12 repelling beads joined by 16 springs

Classical beads a to l move in a plane. Each of the springs ab, aj, bc, bi, cd, cl, de, di, ef, fg, fk, gh, gj, hi, jk, kl has the energy r²/2, and each of the 66 pairs of beads adds −ln r, r being their distance. Springs can cross. Enclose the lowest energy E₀.

Bounds are rounded outwards (lower ones down, upper ones up), the best c down, and energies in other dimensions up. Unless stated otherwise, gaps come from the printed bounds, and shares of the gap are rounded so that they add up.

For any w > 0, −ln r ≥ m(w) − wr²/2 with m = (1 + ln w)/2, and equality at w = 1/r². Giving each pair a weight w leaves Σ m(w) plus a quadratic form in the positions, with the matrix Ω = L − L(w), where L is the springs' graph Laplacian and L(w) that of the weights. So Ω ⪰ 0 proves E₀ ≥ Σ m(w).

Equal weights. The degrees are 2, 3, 3, 3, 2, 3, 3, 2, 3, 3, 3, 2, and det(λ − L) = λ(λ − 1)³(λ − 3)³(λ − 4)²(λ − 5)(λ² − 7λ + 8). Its lowest nonzero root, 1, must cover the eigenvalue 12w of L(w), so w = 0.08333 (rounded down) and E₀ ≥ −49.01.

Paths. There are 16, 24, 20, 6 pairs at graph distances D = 1, 2, 3, 4. Try w = c/D². By Cauchy–Schwarz a pair's r² is at most D times the sum of r² along a shortest path, so it loads each spring there by c/D, shared equally among such paths. The loads, divided by c, are
ab aj cl de ef gh hi kl: 1 + 3/2 + 4/3 + (3/2)/4 = 4.2083
bc bi cd di fg fk gj jk: 1 + 3/2 + (7/2)/3 + (3/2)/4 = 4.0417
Loads up to 1 keep Ω ⪰ 0, so c ≈ 0.2376. The unrounded c gives m ≈ −0.2185, −0.9117, −1.3171, −1.6048 and E₀ ≥ −61.35. Testing Ω directly allows c = 0.373, for −46.47.

Free weights. E is convex in the Gram matrix of the beads, so its minimum in 11 dimensions is easy to find, and its unrounded distances give the best w, here rounded down.
pairs | D | r | w | m | r in 2D
ab aj cl de ef gh hi kl | 1 | 2.081 | 0.23 | −0.23484 | 1.69–2.57
bc bi cd di fg fk gj jk | 1 | 1.980 | 0.255 | −0.18325 | 1.55–2.16
ac ag ai ak bh bl ce dh dl eg ei ek fh fl hj jl | 2 | 3.420 | 0.0855 | −0.72962 | 1.42–4.12
bd ci fj gk | 2 | 2.800 | 0.127 | −0.53178 | 2.66
bj ck df gi | 2 | 3.357 | 0.0887 | −0.71125 | 3.24
ad af be ch ej gl hk il | 3 | 4.366 | 0.0524 | −0.97442 | 3.52–5.12
ah al eh el | 3 | 3.720 | 0.0722 | −0.81416 | 2.69–4.82
bg bk cf cj dg dk fi ij | 3 | 3.897 | 0.0658 | −0.86057 | 1.70–4.79
ae hl | 4 | 5.261 | 0.0361 | −1.16073 | 5.52
bf cg dj ik | 4 | 4.371 | 0.0523 | −0.97538 | 2.74–5.26
Ω has the diagonal 0.913, 1.637, 1.637, 1.637, 0.913, 1.637, 1.637, 0.913, 1.637, 1.637, 1.637, 0.913, and exact elimination finds only the positive pivots 0.913, 0.987, 1.17, 1.26, 0.487, 0.538, 0.846, 0.297, 0.002, 0.008, 0.007. So E₀ ≥ −44.16. Weights of 14 digits (0.01 s) give −44.11, and with the best of 150 descents in 2D,
−44.11 ≤ E₀ ≤ −39.13.

Relative to the spring energy, which the virial theorem fixes at 33, the gap is 30% with equal weights, 67% with paths, 22% with the best c and 15% with free weights. The relaxed optimum spans 3 dimensions (numerically), with Σx² = 22.5, 21.7, 21.7 along its principal axes. The trial has Σx² = 33.1, 32.5. Of the gap, from unrounded values, 5.5% is the quadratic form Ω, and the tangents lose 94.5%, led by the rows of ac (42.8%), bg (19.1%) and bf (8.1%). The best energies found in 1D (−21.94) and in 3D (−44.10) obey the same bound.